# A lower bound from sets of anticommuting Pauli strings: one N–O π bond and two lone pairs of nitrosyl fluoride with its O–N bond stretched to 1.45 Å

Nitrosyl fluoride (FNO, SMILES O=NF), with its O–N bond stretched from 1.14 to 1.45 Å. It lies in the xy plane. We keep 6 electrons in 4 localized RHF/cc-pVDZ orbitals, and freeze the other 18. Filled in the mean field: 1 = s(O), 2 = πz(O–N), 3 = p(O). Empty: 4 = πz*(O–N). Only the repulsion integrals that round to at least 30 millihartree in size are kept, and the mean field of the others is included in h.

H = Σ h_pq E_pq + ½ Σ (pq|rs) (E_pq E_rs − δ_qr E_ps), where E_pq = a†_p↑ a_q↑ + a†_p↓ a_q↓. It is defined by these rounded integrals, in units of 10 millihartree, with h_pq = h_qp and (pq|rs) = (qp|rs) = (rs|pq). Any others are zero.
h11 = −444, h22 = −331, h33 = −386, h44 = −273, h24 = −80
(11|11) = 85, (11|22) = 58, (11|33) = 75, (11|44) = 48, (22|22) = 55, (22|33) = 56, (22|44) = 52, (33|33) = 78, (33|44) = 48, (44|44) = 57
(12|12) = 8, (13|13) = 14, (14|14) = 6, (24|24) = 19
(11|24) = 22, (22|24) = 7, (33|24) = 18, (44|24) = −4
(12|14) = 7

Proved bounds are rounded outwards, and the gaps between them come from the printed numbers. Means, estimates and other approximate numbers below are rounded one at a time, so a list of them can miss its exact total in the last digit, and one that shows as zero may just be small. The bounds and gains that are used to compare choices come from unrounded coefficients, so a proof with rounded ones can differ from them. Choices that are combined are tuned again together, so their gains do not simply add.

The aim is to bound the lowest energy E with three up and three down electrons from below, mainly by using which terms of H anticommute.

## Pauli strings

Give each spin orbital a qubit, and write a string as its 4 up qubits, a dot and its 4 down qubits. The Jordan–Wigner mapping turns an occupation into (1 − Z)/2, and a hop a†_p a_q + a†_q a_p into (XZ…ZX + YZ…ZY)/2, running from p to q. With fixed numbers of up and down electrons, exchanging X and Y in a half that has an even number of each, as all of ours do, leaves a string's mean unchanged, and so does exchanging the two halves, in a ground state that is even or odd under reversing all spins. So we may add up the coefficients of such equivalent strings, and later use whichever of them is convenient. Then E is the mean, in that ground state, of
−1051.75 + 234.5 ZIII·IIII + 151 IZII·IIII + 175 IIZI·IIII + 109 IIIZ·IIII + 25 ZZII·IIII + 30.5 ZIZI·IIII + 21 ZIIZ·IIII + 21.25 ZIII·ZIII + 29 ZIII·IZII + 37.5 ZIII·IIZI + 24 ZIII·IIIZ + 28 IZZI·IIII + 16.5 IZIZ·IIII + 13.75 IZII·IZII + 28 IZII·IIZI + 26 IZII·IIIZ + 24 IIZZ·IIII + 19.5 IIZI·IIZI + 24 IIZI·IIIZ + 14.25 IIIZ·IIIZ − 18 IXIX·IIII − 84 IXZX·IIII − 15 ZXZX·IIII − 22 IXZX·ZIII − 7 IXZX·IZII − 18 IXZX·IIZI + 4 IXZX·IIIZ + 8 XXII·XXII + 14 XXII·XZZX + 14 XZXI·XZXI + 6 XZZX·XZZX + 19 IXZX·IXZX

Each string P has P² = 1, so 1 ± P = (1 ± P)²/2 is a square. Bounding every string by itself gives E ≥ −1051.75 − 1280.75 = −2332.5.

## A trial state

H is small enough to diagonalize numerically, so we use the ground state and its energy to choose a short trial state, allowing up to nine configurations and 36 determinants in all. For an upper bound, mix these configurations, where |2↑2↓⟩ means a†_1↑ a†_1↓ a†_2↑ a†_3↑ a†_3↓ a†_4↓ acting on the vacuum, and so on:
φ1 = |2220⟩
φ2 = |2022⟩
φ3 = |2↑2↓⟩ − |2↓2↑⟩
The determinant |2220⟩ has the energy −2·444 − 2·331 − 2·386 + 85 + 55 + 78 + 4·58 + 4·75 + 4·56 − 2·8 − 2·14 = −1392. By the Slater–Condon rules, the lower triangle of ⟨φi|H + 1392|φj⟩ is
φ1: 0
φ2: 19, 50
φ3: 0, −22, 80
Take ψ = 20 φ1 − 7 φ2 − 2 φ3. Then ⟨ψ|H + 1392|ψ⟩ = −3166 and ⟨ψ|ψ⟩ = 457, so E ≤ −1392 − 3166/457 ≤ −1398.92.

## Using the numbers of electrons

A term c P wastes |c| + c ⟨P⟩, which we work out, like the later slacks and sums of squares, from unrounded means. In ψ, the strings with only Z waste about 717.2, and the others waste 216.3. But the numbers of electrons are fixed, so
M↑ = 2 + ZIII·IIII + IZII·IIII + IIZI·IIII + IIIZ·IIII
is zero. So we can add ½ (M B + B M) for any B, which is the product M B without the pairs of strings that anticommute. Each string in B adds its coefficient to all its products with a single Z, so it can reduce several of them at once. We can also subtract a product (1 ± P)(1 ± P′) of commuting strings, which is a square, and wastes little if one factor nearly vanishes in ψ. We let B have a constant, each single Z and each hop with a nonzero (pq|rr), and allow every product in which P and P′ are single Z, or are ZZ that share a Z. We expect good multiples to cancel the strings whose signs are wrong for ψ, and to leave large ones with the right sign, as the next step will need those. To find the multiples, we don't use ψ, but look ahead, and tune them for a high bound together with sets of anticommuting strings of any size, with a small penalty on the products. We keep those multiples throughout, though others may suit single strings or pairs better. With multiples that were tuned numerically, together with anticommuting sets, adding
M↑ (−89.5 − 16.25 ZIII·IIII − 8.75 IZII·IIII − 19.25 IIZI·IIII − 4.75 IIIZ·IIII − 15.25 IIII·ZIII − 13.75 IIII·IZII − 19.5 IIII·IIZI − 8.75 IIII·IIIZ + 18 IXZX·IIII + 21.75 IIII·IXZX)
and subtracting
6(1 + ZIII·IIII)(1 + IIII·ZIII) + 2.75(1 + ZIII·IIII)(1 + IIII·IIZI) + 4.25(1 + IIZI·IIII)(1 − IIII·IIIZ) + 1.5(1 − IIIZ·IIII)(1 − IIII·IIIZ) + 3.25(1 + IZIZ·IIII)(1 + IZII·IIIZ)
leaves the constant −1297.5 and these strings.

| string | coefficient | mean in ψ |
| --- | --- | --- |
| ZIII·IIII | 67.25 | −1.00 |
| IZII·IIII | 16.5 | −0.77 |
| IIZI·IIII | 1 | −1.00 |
| IIIZ·IIII | −0.25 | 0.77 |
| ZIZI·IIII | −5 | 1.00 |
| IZIZ·IIII | −0.25 | −1.00 |
| IZII·IIZI | −5.25 | 0.77 |
| IZII·IIIZ | 0.25 | −0.96 |
| IIIZ·IIIZ | 0.75 | 0.96 |
| IXZX·IIII | −4.5 | −0.11 |
| ZXZX·IIII | 3 | 0.11 |
| IXZX·ZIII | −0.25 | 0.11 |
| IXZX·IZII | 14.75 | 0.24 |
| IXZX·IIZI | 3.75 | 0.11 |
| IXZX·IIIZ | 25.75 | −0.24 |
| XXII·XXII | 8 | 0.00 |
| XXII·XZZX | 14 | 0.00 |
| XZXI·XZXI | 14 | 0.00 |
| XZZX·XZZX | 6 | 0.00 |
| IXZX·IXZX | 19 | −0.60 |

The products waste about 0.6. Now the strings with only Z waste about 7.1 and the others 100.3, and bounding each by itself gives E ≥ −1297.5 − 209.5 = −1507.

## Pairs of anticommuting strings

Two strings anticommute when the number of places at which they have different letters, neither of them I, is odd. If all the strings in A = Σ c P anticommute with each other, their cross terms cancel and A² = Σ c². So for any r ≥ √(Σ c²), r + A ≥ (r + A)²/2r ≥ 0, and the whole set costs r in place of Σ |c|. We take r to be that root, rounded up. A small term x that joins a large term z then adds only about x²/2z. So we expect a string whose mean is small to do best with a partner that is large and already has the right sign. A large string can be divided among several sets, and it is best divided in proportion to the sizes of its partners.

Searching numerically through the 95 inequivalent pairs for the best bound, and then dropping any that add little, gives these.

| set | r | slack in ψ |
| --- | --- | --- |
| 16.5 IZII·IIII + 14.75 IXZX·IZII | 22.14 | 12.95 |
| −4.5 IXZX·IIII + 4.6 IIIZ·IXZX | 6.44 | 5.86 |
| 3 ZXZX·IIII + 3.1 IIIZ·IXZX | 4.32 | 3.93 |
| 3.75 IXZX·IIZI + 3.8 IIIZ·IXZX | 5.34 | 4.87 |
| 13.8 ZIII·IIII + 8 XXII·XXII | 15.96 | 2.16 |
| 24.1 ZIII·IIII + 14 XXII·XZZX | 27.88 | 3.78 |
| 24.05 ZIII·IIII + 14 XZXI·YZYI | 27.83 | 3.78 |
| 5.3 ZIII·IIII + 3.1 XZZX·YZZY | 6.15 | 0.85 |
| −5 ZIZI·IIII + 2.9 XZZX·YZZY | 5.79 | 0.79 |
| 14.25 IXZX·IIIZ + 13.9 IXZX·IXZX | 19.91 | 8.27 |
| −5.25 IZII·IIZI + 5.1 IXZX·IYZY | 7.32 | 0.25 |

That leaves, outside any set,
IIZI·IIII − 0.25 IIIZ·IIII − 0.25 IZIZ·IIII + 0.25 IZII·IIIZ + 0.75 IIIZ·IIIZ − 0.25 IXZX·ZIII
whose sizes add up to 2.75, with a slack of about 2.26 in ψ.
Hence E ≥ −1297.5 − 22.14 − 6.44 − 4.32 − 5.34 − 15.96 − 27.88 − 27.83 − 6.15 − 5.79 − 19.91 − 7.32 − 2.75 = −1449.33.

## Larger sets

The same square shows that the means of anticommuting strings obey the uncertainty relation Σ ⟨P⟩² ≤ 1. The bound above, with its best shares, would be reached if each string had the mean −c/r of its set, or ±1 outside any set. A larger set can help only if those means break the relation. Repeat the numerical search, with sets of any size. Its result includes seven larger sets. The table has the three with the largest r, and for comparison four random sets, cut to their three largest strings. The last column is what each would add alone to the pairs' bound (computed, not proved).

| source | strings | means that reach the bound | their sum of squares | the same sum in ψ | gain |
| --- | --- | --- | --- | --- | --- |
| the search | ZIII·IIII, XXII·XZZX, XZXI·YZYI, XZZX·XZZX | −0.86, −0.50, −0.50, −0.50 | 1.51 | 1.00 | 5.5 |
| the search | IZII·IIII, IXZX·IZII, XXII·XXII, YYII·XZZX, IXZX·IYZY | −0.75, −0.67, −0.50, −0.50, −0.70 | 1.99 | 1.00 | 8.7 |
| the search | IZII·IIII, IXZX·IIIZ, YYII·XXII, XXII·XZZX, IXZX·IXZX | −0.75, −0.72, −0.50, −0.50, −0.70 | 2.06 | 1.00 | 8.1 |
| random | IIIZ·IIII, YZZY·XXII, YZZY·XZZX | 1.00, −0.50, −0.50 | 1.51 | 0.59 | 0.1 |
| random | IIIZ·IXZX, XXII·XZZX, YZZY·XXII | −0.72, −0.50, −0.50 | 1.02 | 0.06 | 0.0 |
| random | IIIZ·IXZX, YYII·XZZX, XZZX·XXII | −0.72, −0.50, −0.50 | 1.02 | 0.06 | 0.0 |
| random | XXII·XXII, XXII·XZZX, XZZX·YYII | −0.50, −0.50, −0.50 | 0.76 | 0.00 | 0.0 |

In full, that search gives these sets.

| set | r | slack in ψ |
| --- | --- | --- |
| 0.35 IIIZ·IIIZ − 4.5 IXZX·IIII + 4.5 IIIZ·IXZX + 0.6 YYII·XZZX + 0.6 XZZX·XXII | 6.43 | 6.22 |
| 0.2 IIIZ·IIIZ + 3.75 IXZX·IIZI + 3.7 IIIZ·IXZX + 0.5 YYII·XZZX + 0.5 XZZX·XXII | 5.32 | 5.07 |
| 0.2 IIIZ·IIIZ + 3 ZXZX·IIII + 3 IIIZ·IXZX + 0.4 XXII·XZZX + 0.4 YZZY·XXII | 4.29 | 4.12 |
| 67.25 ZIII·IIII + 6.8 XXII·XZZX + 14 XZXI·YZYI + 6 XZZX·XZZX | 69.29 | 2.04 |
| 5.6 IZII·IIII + 7.45 IXZX·IIIZ + 2 YYII·XXII + 1.1 XXII·XZZX + 4.9 IXZX·IXZX | 10.78 | 1.80 |
| −5.25 IZII·IIZI + 7.1 IXZX·IIIZ + 1.9 YYII·XXII + XXII·XZZX + 4.6 IXZX·IXZX | 10.19 | 1.74 |
| 10.9 IZII·IIII + 14.75 IXZX·IZII + 4.1 XXII·XXII + 2.1 YYII·XZZX + 9.5 IXZX·IYZY | 21.17 | 10.63 |

That leaves, outside any set,
IIZI·IIII − 0.25 IIIZ·IIII − 5 ZIZI·IIII − 0.25 IZIZ·IIII + 0.25 IZII·IIIZ − 0.25 IXZX·ZIII
whose sizes add up to 7, with a slack of about 0.79 in ψ.
Hence E ≥ −1297.5 − 6.43 − 5.32 − 4.29 − 69.29 − 10.78 − 10.19 − 21.17 − 7 = −1431.97.

## Result

So −1431.97 ≤ E ≤ −1398.92 is proved for this Hamiltonian. The window is 33.05 wide (about 330 millihartree). Diagonalizing in floating point gives E ≈ −1399.05, which isn't part of the proof.

# The same method for one empty orbital and three lone pairs of nitrosyl fluoride with its O–N bond stretched to 1.70 Å

Nitrosyl fluoride (FNO, SMILES O=NF), with its O–N bond stretched from 1.14 to 1.70 Å. It lies in the xy plane. We keep 6 electrons in 4 localized RHF/cc-pVDZ orbitals, and freeze the other 18. Filled in the mean field: 1 = s(O), 2 = pz(O), 3 = p(O). Empty: 4 = pz(N). Only the repulsion integrals that round to at least 30 millihartree in size are kept, and the mean field of the others is included in h.

H = Σ h_pq E_pq + ½ Σ (pq|rs) (E_pq E_rs − δ_qr E_ps), where E_pq = a†_p↑ a_q↑ + a†_p↓ a_q↓. It is defined by these rounded integrals, in units of 10 millihartree, with h_pq = h_qp and (pq|rs) = (qp|rs) = (rs|pq). Any others are zero.
h11 = −465, h22 = −376, h33 = −397, h44 = −204, h24 = 64
(11|11) = 81, (11|22) = 71, (11|33) = 76, (11|44) = 34, (22|22) = 68, (22|33) = 66, (22|44) = 37, (33|33) = 78, (33|44) = 33, (44|44) = 64
(12|12) = 14, (13|13) = 15, (23|23) = 3, (24|24) = 8
(11|24) = −15, (22|24) = −13, (33|24) = −13, (44|24) = 9
(12|14) = −5

The aim is to bound the lowest energy E with three up and three down electrons from below, mainly by using which terms of H anticommute.

## Pauli strings

Give each spin orbital a qubit, and write a string as its 4 up qubits, a dot and its 4 down qubits. With fixed numbers of up and down electrons, exchanging X and Y in a half that has an even number of each, as all of ours do, leaves a string's mean unchanged, and so does exchanging the two halves, in a ground state that is even or odd under reversing all spins. So we may add up the coefficients of such equivalent strings, and later use whichever of them is convenient. Then E is the mean, in that ground state, of
−1072.25 + 258 ZIII·IIII + 180.5 IZII·IIII + 192 IIZI·IIII + 72 IIIZ·IIII + 28.5 ZZII·IIII + 30.5 ZIZI·IIII + 17 ZIIZ·IIII + 20.25 ZIII·ZIII + 35.5 ZIII·IZII + 38 ZIII·IIZI + 17 ZIII·IIIZ + 31.5 IZZI·IIII + 14.5 IZIZ·IIII + 17 IZII·IZII + 33 IZII·IIZI + 18.5 IZII·IIIZ + 16.5 IIZZ·IIII + 19.5 IIZI·IIZI + 16.5 IIZI·IIIZ + 16 IIIZ·IIIZ + 13 IXIX·IIII + 73 IXZX·IIII + 10 ZXZX·IIII + 15 IXZX·ZIII + 13 IXZX·IZII + 13 IXZX·IIZI − 9 IXZX·IIIZ + 14 XXII·XXII − 10 XXII·XZZX + 15 XZXI·XZXI + 3 IXXI·IXXI + 8 IXZX·IXZX

Bounding every string by itself gives E ≥ −1072.25 − 1268.25 = −2340.5.

## A trial state

H is small enough to diagonalize numerically, so we use the ground state and its energy to choose a short trial state, allowing up to nine configurations and 36 determinants in all. For an upper bound, mix these configurations, where |2↑2↓⟩ means a†_1↑ a†_1↓ a†_2↑ a†_3↑ a†_3↓ a†_4↓ acting on the vacuum, and so on:
φ1 = |2220⟩
φ2 = |2022⟩
φ3 = |2↑2↓⟩ − |2↓2↑⟩
The determinant |2220⟩ has the energy −2·465 − 2·376 − 2·397 + 81 + 68 + 78 + 4·71 + 4·76 + 4·66 − 2·14 − 2·15 − 2·3 = −1461. By the Slater–Condon rules, the lower triangle of ⟨φi|H + 1461|φj⟩ is
φ1: 0
φ2: 8, 94
φ3: 0, 44, 52
Take ψ = 20 φ1 − 3 φ2 + 2 φ3. Then ⟨ψ|H + 1461|ψ⟩ = −434 and ⟨ψ|ψ⟩ = 417, so E ≤ −1461 − 434/417 ≤ −1462.04.

## Using the numbers of electrons

A term c P wastes |c| + c ⟨P⟩, which we work out, like the later slacks and sums of squares, from unrounded means. In ψ, the strings with only Z waste about 685.9, and the others waste 192.6. But the numbers of electrons are fixed, so
M↑ = 2 + ZIII·IIII + IZII·IIII + IIZI·IIII + IIIZ·IIII
is zero. So we can add ½ (M B + B M) for any B, which is the product M B without the pairs of strings that anticommute. With multiples that were tuned numerically, together with anticommuting sets, adding
M↑ (−113.25 − 13.75 ZIII·IIII − 14.75 IZII·IIII − 16.75 IIZI·IIII + 0.25 IIIZ·IIII − 19 IIII·ZIII − 16.5 IIII·IZII − 19 IIII·IIZI + 2 IIII·IIIZ − 21.5 IXZX·IIII − 15 IIII·IXZX)
and subtracting
1.25(1 + ZIII·IIII)(1 + IIII·ZIII) + 0.75(1 + IZII·IIII)(1 + IIII·IZII) + 0.5(1 + IIZI·IIII)(1 + IIII·IIZI) + 0.25(1 + IIZI·IIII)(1 − IIII·IIIZ) + 18(1 − IIIZ·IIII)(1 − IIII·IIIZ)
leaves the constant −1364.5 and these strings.

| string | coefficient | mean in ψ |
| --- | --- | --- |
| ZIII·IIII | 76.75 | −1.00 |
| IZII·IIII | 3.25 | −0.94 |
| IIZI·IIII | 6 | −1.00 |
| IIIZ·IIII | −0.5 | 0.94 |
| ZIIZ·IIII | 3.5 | −0.94 |
| IZII·IZII | −0.25 | 0.96 |
| IZII·IIZI | −2.5 | 0.94 |
| IZII·IIIZ | 4 | −0.96 |
| IIZI·IIIZ | −0.25 | −0.94 |
| IXIX·IIII | −8.5 | −0.16 |
| ZXZX·IIII | −11.5 | −0.16 |
| IXZX·IZII | −2 | −0.22 |
| IXZX·IIZI | −2 | −0.16 |
| IXZX·IIIZ | −24 | 0.22 |
| XXII·XXII | 14 | 0.00 |
| XXII·XZZX | −10 | 0.00 |
| XZXI·XZXI | 15 | 0.00 |
| IXXI·IXXI | 3 | 0.00 |
| IXZX·IXZX | 8 | −0.27 |

The products waste about 1.6. Now the strings with only Z waste about 1.3 and the others 94.6, and bounding each by itself gives E ≥ −1364.5 − 195 = −1559.5.

## Pairs of anticommuting strings

Searching numerically through the 97 inequivalent pairs for the best bound, and then dropping any that add little, gives these.

| set | r | slack in ψ |
| --- | --- | --- |
| 3.25 IZII·IIII − 3.2 ZXZX·IIII | 4.57 | 2.04 |
| 4 IZII·IIIZ − 4 ZXZX·IIII | 5.66 | 2.47 |
| 3.5 ZIIZ·IIII − 3.5 IXZX·IIIZ | 4.95 | 0.90 |
| −8.5 IXIX·IIII − 8.6 IIIZ·IXZX | 12.1 | 11.59 |
| −4.3 ZXZX·IIII − 4.3 IIIZ·IXZX | 6.09 | 5.84 |
| −2 IXZX·IIZI − 2 IIIZ·IXZX | 2.83 | 2.71 |
| 27.6 ZIII·IIII + 14 XXII·XXII | 30.95 | 3.35 |
| 19.7 ZIII·IIII − 10 XXII·XZZX | 22.1 | 2.40 |
| 29.45 ZIII·IIII + 15 XZXI·YZYI | 33.05 | 3.60 |
| 6 IIZI·IIII + 3 IXXI·IYYI | 6.71 | 0.71 |
| −5.6 IXZX·IIIZ + 5.5 IXZX·IXZX | 7.85 | 5.14 |
| −2.5 IZII·IIZI + 2.5 IXZX·IYZY | 3.54 | 0.52 |

That leaves, outside any set,
−0.5 IIIZ·IIII − 0.25 IZII·IZII − 0.25 IIZI·IIIZ − 2 IXZX·IZII
whose sizes add up to 3, with a slack of about 2.97 in ψ.
Hence E ≥ −1364.5 − 4.57 − 5.66 − 4.95 − 12.1 − 6.09 − 2.83 − 30.95 − 22.1 − 33.05 − 6.71 − 7.85 − 3.54 − 3 = −1507.9.

## Larger sets

Repeat the numerical search, with sets of any size. Its result includes seven larger sets. The table has the three with the largest r, and for comparison four random sets, cut to their three largest strings. The last column is what each would add alone to the pairs' bound (computed, not proved).

| source | strings | means that reach the bound | their sum of squares | the same sum in ψ | gain |
| --- | --- | --- | --- | --- | --- |
| the search | ZIII·IIII, XXII·XXII, XXII·XZZX, XZXI·YZYI | −0.89, −0.45, 0.45, −0.45 | 1.41 | 1.00 | 6.0 |
| the search | IZII·IIIZ, ZXZX·IIII, IIIZ·IXZX, XXII·YYII, IXXI·IXXI | −0.71, 0.70, 0.71, −0.45, −0.45 | 1.91 | 1.00 | 3.8 |
| the search | IZII·IIIZ, IXIX·IIII, IIIZ·IXZX, YYII·YYII, IYYI·IXXI | −0.71, 0.70, 0.71, −0.45, −0.45 | 1.91 | 1.00 | 3.8 |
| random | IZII·IIII, IXZX·IIIZ, IXZX·IYZY | −0.71, 0.71, −0.70 | 1.50 | 1.00 | 1.6 |
| random | IZII·IIII, XXII·XZZX, IXZX·IXZX | −0.71, 0.45, −0.70 | 1.21 | 0.95 | 0.5 |
| random | IIIZ·IXZX, YYII·XZZX, XZZX·XXII | 0.71, 0.45, 0.45 | 0.91 | 0.05 | 0.0 |
| random | XXII·XXII, YYII·XZZX, IXZX·IYZY | −0.45, 0.45, −0.70 | 0.91 | 0.07 | 0.0 |

In full, that search gives these sets.

| set | r | slack in ψ |
| --- | --- | --- |
| −1.1 IZII·IIZI − 2 IXZX·IIZI + 0.3 YYII·XXII − 0.2 YYII·XZZX + 0.4 XZXI·XZXI | 2.35 | 1.64 |
| 76.75 ZIII·IIII + 9 XXII·XXII − 8.2 XXII·XZZX + 14.6 XZXI·YZYI | 79.07 | 2.32 |
| 2.3 IZII·IIIZ − 11.5 ZXZX·IIII − 9.5 IIIZ·IXZX + 1.7 XXII·YYII + 1.7 IXXI·IXXI | 15.29 | 12.86 |
| 1.7 IZII·IIIZ − 8.5 IXIX·IIII − 7 IIIZ·IXZX + 1.3 YYII·YYII + 1.3 IYYI·IXXI | 11.3 | 9.51 |
| 3.25 IZII·IIII − 3.6 IXZX·IIIZ + 0.7 YYII·XXII − 0.6 XXII·XZZX + 3.1 IXZX·IXZX | 5.83 | 1.16 |
| 3.5 ZIIZ·IIII − 3.9 IXZX·IIIZ + 0.7 YYII·XXII − 0.7 XXII·XZZX + 3.3 IXZX·IXZX | 6.28 | 1.25 |
| −1.4 IZII·IIZI − 2 IXZX·IZII + 0.3 XXII·XXII − 0.3 YYII·XZZX + 1.6 IXZX·IYZY | 2.95 | 1.65 |

That leaves, outside any set,
6 IIZI·IIII − 0.5 IIIZ·IIII − 0.25 IZII·IZII − 0.25 IIZI·IIIZ
whose sizes add up to 7, with a slack of about 0.53 in ψ.
Hence E ≥ −1364.5 − 2.35 − 79.07 − 15.29 − 11.3 − 5.83 − 6.28 − 2.95 − 7 = −1494.57.

## Result

So −1494.57 ≤ E ≤ −1462.04 is proved for this Hamiltonian. The window is 32.53 wide (about 325 millihartree). Diagonalizing in floating point gives E ≈ −1462.08, which isn't part of the proof.

# The same method for one empty orbital and three lone pairs of nitrosyl fluoride with its O–N bond stretched to 2.35 Å

Nitrosyl fluoride (FNO, SMILES O=NF), with its O–N bond stretched from 1.14 to 2.35 Å. It lies in the xy plane. We keep 6 electrons in 4 localized RHF/cc-pVDZ orbitals, and freeze the other 18. Filled in the mean field: 1 = s(O), 2 = pz(O), 3 = p(O). Empty: 4 = pz(N). Only the repulsion integrals that round to at least 30 millihartree in size are kept, and the mean field of the others is included in h.

H = Σ h_pq E_pq + ½ Σ (pq|rs) (E_pq E_rs − δ_qr E_ps), where E_pq = a†_p↑ a_q↑ + a†_p↓ a_q↓. It is defined by these rounded integrals, in units of 10 millihartree, with h_pq = h_qp and (pq|rs) = (qp|rs) = (rs|pq). Any others are zero.
h11 = −480, h22 = −413, h33 = −413, h44 = −129, h24 = 8
(11|11) = 80, (11|22) = 77, (11|33) = 77, (11|44) = 22, (22|22) = 80, (22|33) = 72, (22|44) = 22, (33|33) = 80, (33|44) = 21, (44|44) = 70
(12|12) = 16, (13|13) = 16, (23|23) = 4
(11|24) = −3, (22|24) = −3

The aim is to bound the lowest energy E with three up and three down electrons from below, mainly by using which terms of H anticommute.

## Pauli strings

Give each spin orbital a qubit, and write a string as its 4 up qubits, a dot and its 4 down qubits. With fixed numbers of up and down electrons, exchanging X and Y in a half that has an even number of each, as all of ours do, leaves a string's mean unchanged, and so does exchanging the two halves, in a ground state that is even or odd under reversing all spins. So we may add up the coefficients of such equivalent strings, and later use whichever of them is convenient. Then E is the mean, in that ground state, of
−1084.5 + 280 ZIII·IIII + 212 IZII·IIII + 213 IIZI·IIII + 29 IIIZ·IIII + 30.5 ZZII·IIII + 30.5 ZIZI·IIII + 11 ZIIZ·IIII + 20 ZIII·ZIII + 38.5 ZIII·IZII + 38.5 ZIII·IIZI + 11 ZIII·IIIZ + 34 IZZI·IIII + 11 IZIZ·IIII + 20 IZII·IZII + 36 IZII·IIZI + 11 IZII·IIIZ + 10.5 IIZZ·IIII + 20 IIZI·IIZI + 10.5 IIZI·IIIZ + 17.5 IIIZ·IIIZ + 7 IXZX·IIII + 3 ZXZX·IIII + 3 IXZX·ZIII + 3 IXZX·IZII + 16 XXII·XXII + 16 XZXI·XZXI + 4 IXXI·IXXI

Bounding every string by itself gives E ≥ −1084.5 − 1136.5 = −2221.

## A trial state

H is small enough to diagonalize numerically, so we use the ground state and its energy to choose a short trial state, allowing up to nine configurations and 36 determinants in all. For an upper bound, mix these configurations, where |2↑2↓⟩ means a†_1↑ a†_1↓ a†_2↑ a†_3↑ a†_3↓ a†_4↓ acting on the vacuum, and so on:
φ1 = |2220⟩
φ2 = |2↑2↓⟩ − |2↓2↑⟩
The determinant |2220⟩ has the energy −2·480 − 2·413 − 2·413 + 80 + 80 + 80 + 4·77 + 4·77 + 4·72 − 2·16 − 2·16 − 2·4 = −1540. By the Slater–Condon rules, the lower triangle of ⟨φi|H + 1540|φj⟩ is
φ1: 0
φ2: −2, 68
Take ψ = 20 φ1 + φ2. Then ⟨ψ|H + 1540|ψ⟩ = −12 and ⟨ψ|ψ⟩ = 402, so E ≤ −1540 − 12/402 ≤ −1540.02.

## Using the numbers of electrons

A term c P wastes |c| + c ⟨P⟩, which we work out, like the later slacks and sums of squares, from unrounded means. In ψ, the strings with only Z waste about 629.2, and the others waste 51.8. But the numbers of electrons are fixed, so
M↑ = 2 + ZIII·IIII + IZII·IIII + IIZI·IIII + IIIZ·IIII
is zero. So we can add ½ (M B + B M) for any B, which is the product M B without the pairs of strings that anticommute. With multiples that were tuned numerically, together with anticommuting sets, adding
M↑ (−110.5 − 13.75 ZIII·IIII − 17.25 IZII·IIII − 16.75 IIZI·IIII + 6.25 IIIZ·IIII − 19.5 IIII·ZIII − 19.5 IIII·IZII − 19 IIII·IIZI + 8.5 IIII·IIIZ − 1.25 IXZX·IIII)
and subtracting
0.5(1 + ZIII·IIII)(1 + IIII·ZIII) + (1 + IIZI·IIII)(1 + IIII·IIZI) + 26(1 − IIIZ·IIII)(1 − IIII·IIIZ) + 0.25(1 − ZZII·IIII)(1 − ZIII·IZII)
leaves the constant −1374.75 and these strings.

| string | coefficient | mean in ψ |
| --- | --- | --- |
| ZIII·IIII | 102 | −1.00 |
| IZII·IIII | 28 | −1.00 |
| IIZI·IIII | 29 | −1.00 |
| ZZII·IIII | −0.25 | 1.00 |
| ZIIZ·IIII | 3.5 | −1.00 |
| ZIII·IZII | −0.25 | 1.00 |
| IZII·IZII | 0.25 | 0.99 |
| IZII·IIZI | −2.5 | 1.00 |
| IXIX·IIII | −1.25 | −0.10 |
| IXZX·IIII | 4.5 | 0.10 |
| ZXZX·IIII | 1.75 | −0.10 |
| IXZX·ZIII | 3 | −0.10 |
| IXZX·IZII | 3 | −0.10 |
| XXII·XXII | 16 | 0.00 |
| XZXI·XZXI | 16 | 0.00 |
| IXXI·IXXI | 4 | 0.00 |

The products waste about 0.0. Now the strings with only Z waste about 0.7 and the others 49.3, and bounding each by itself gives E ≥ −1374.75 − 215.25 = −1590.

## Pairs of anticommuting strings

Searching numerically through the 64 inequivalent pairs for the best bound, and then dropping any that add little, gives these.

| set | r | slack in ψ |
| --- | --- | --- |
| 3.3 IZII·IIII − 1.25 IXIX·IIII | 3.53 | 0.37 |
| 12 IZII·IIII + 4.5 IXZX·IIII | 12.82 | 1.33 |
| 4.7 IZII·IIII + 1.75 ZXZX·IIII | 5.02 | 0.17 |
| 8 IZII·IIII + 3 IXZX·ZIII | 8.55 | 0.29 |
| 3.5 ZIIZ·IIII + 3 IXZX·IZII | 4.61 | 0.83 |
| 58.2 ZIII·IIII + 16 XXII·XXII | 60.36 | 2.16 |
| 14.4 IIZI·IIII + 4 XZXI·XZXI | 14.95 | 0.55 |
| 43.8 ZIII·IIII + 12 XZXI·YZYI | 45.42 | 1.62 |
| 14.6 IIZI·IIII + 4 IXXI·IYYI | 15.14 | 0.54 |

That leaves, outside any set,
−0.25 ZZII·IIII − 0.25 ZIII·IZII + 0.25 IZII·IZII − 2.5 IZII·IIZI
whose sizes add up to 3.25, with a slack of about 0.51 in ψ.
Hence E ≥ −1374.75 − 3.53 − 12.82 − 5.02 − 8.55 − 4.61 − 60.36 − 14.95 − 45.42 − 15.14 − 3.25 = −1548.4.

## Larger sets

Repeat the numerical search, with sets of any size. Its result includes six larger sets. The table has the three with the largest r, and for comparison four random sets, cut to their three largest strings. The last column is what each would add alone to the pairs' bound (computed, not proved).

| source | strings | means that reach the bound | their sum of squares | the same sum in ψ | gain |
| --- | --- | --- | --- | --- | --- |
| the search | ZIII·IIII, XXII·XXII, XZXI·YZYI | −0.96, −0.26, −0.26 | 1.07 | 1.00 | 2.1 |
| the search | IZII·IIII, IXZX·IIII, YYII·XXII, IXXI·IXXI | −0.94, −0.35, −0.26, −0.26 | 1.14 | 1.00 | 0.8 |
| the search | IZII·IIII, IXZX·ZIII, XXII·XXII, IXXI·IYYI | −0.94, −0.35, −0.26, −0.26 | 1.14 | 1.00 | 0.6 |
| random | IZII·IIII, XXII·XXII, IYYI·IXXI | −0.94, −0.26, −0.26 | 1.02 | 0.99 | 0.0 |
| random | ZIIZ·IIII, XXII·XXII, XZXI·YZYI | −0.76, −0.26, −0.26 | 0.72 | 0.99 | 0.0 |
| random | ZIIZ·IIII, YYII·XXII, XZXI·XZXI | −0.76, −0.26, −0.26 | 0.72 | 0.99 | 0.0 |
| random | IXIX·IIII, XZXI·XZXI, IYYI·IXXI | 0.35, −0.26, −0.26 | 0.26 | 0.01 | 0.0 |

In full, that search gives these sets.

| set | r | slack in ψ |
| --- | --- | --- |
| −2.5 IZII·IIZI − 1.25 IXIX·IIII + 0.3 YYII·XXII + 0.4 XZXI·XZXI | 2.84 | 0.48 |
| 102 ZIII·IIII + 11.7 XXII·XXII + 15 XZXI·YZYI | 103.76 | 1.76 |
| 3.5 ZIIZ·IIII + 1.75 ZXZX·IIII + 0.5 XXII·XXII + 0.6 XZXI·YZYI | 4 | 0.34 |
| 12 IZII·IIII + 4.5 IXZX·IIII + 1.5 YYII·XXII + 1.8 IXXI·IXXI | 13.03 | 1.54 |
| 8 IZII·IIII + 3 IXZX·ZIII + XXII·XXII + 1.1 IXXI·IYYI | 8.68 | 0.42 |
| 8 IZII·IIII + 3 IXZX·IZII + XXII·XXII + 1.1 IYYI·IXXI | 8.68 | 0.42 |

That leaves, outside any set,
29 IIZI·IIII − 0.25 ZZII·IIII − 0.25 ZIII·IZII + 0.25 IZII·IZII
whose sizes add up to 29.75, with a slack of about 0.50 in ψ.
Hence E ≥ −1374.75 − 2.84 − 103.76 − 4 − 13.03 − 8.68 − 8.68 − 29.75 = −1545.49.

## Result

So −1545.49 ≤ E ≤ −1540.02 is proved for this Hamiltonian. The window is 5.47 wide (about 55 millihartree). Diagonalizing in floating point gives E ≈ −1540.06, which isn't part of the proof.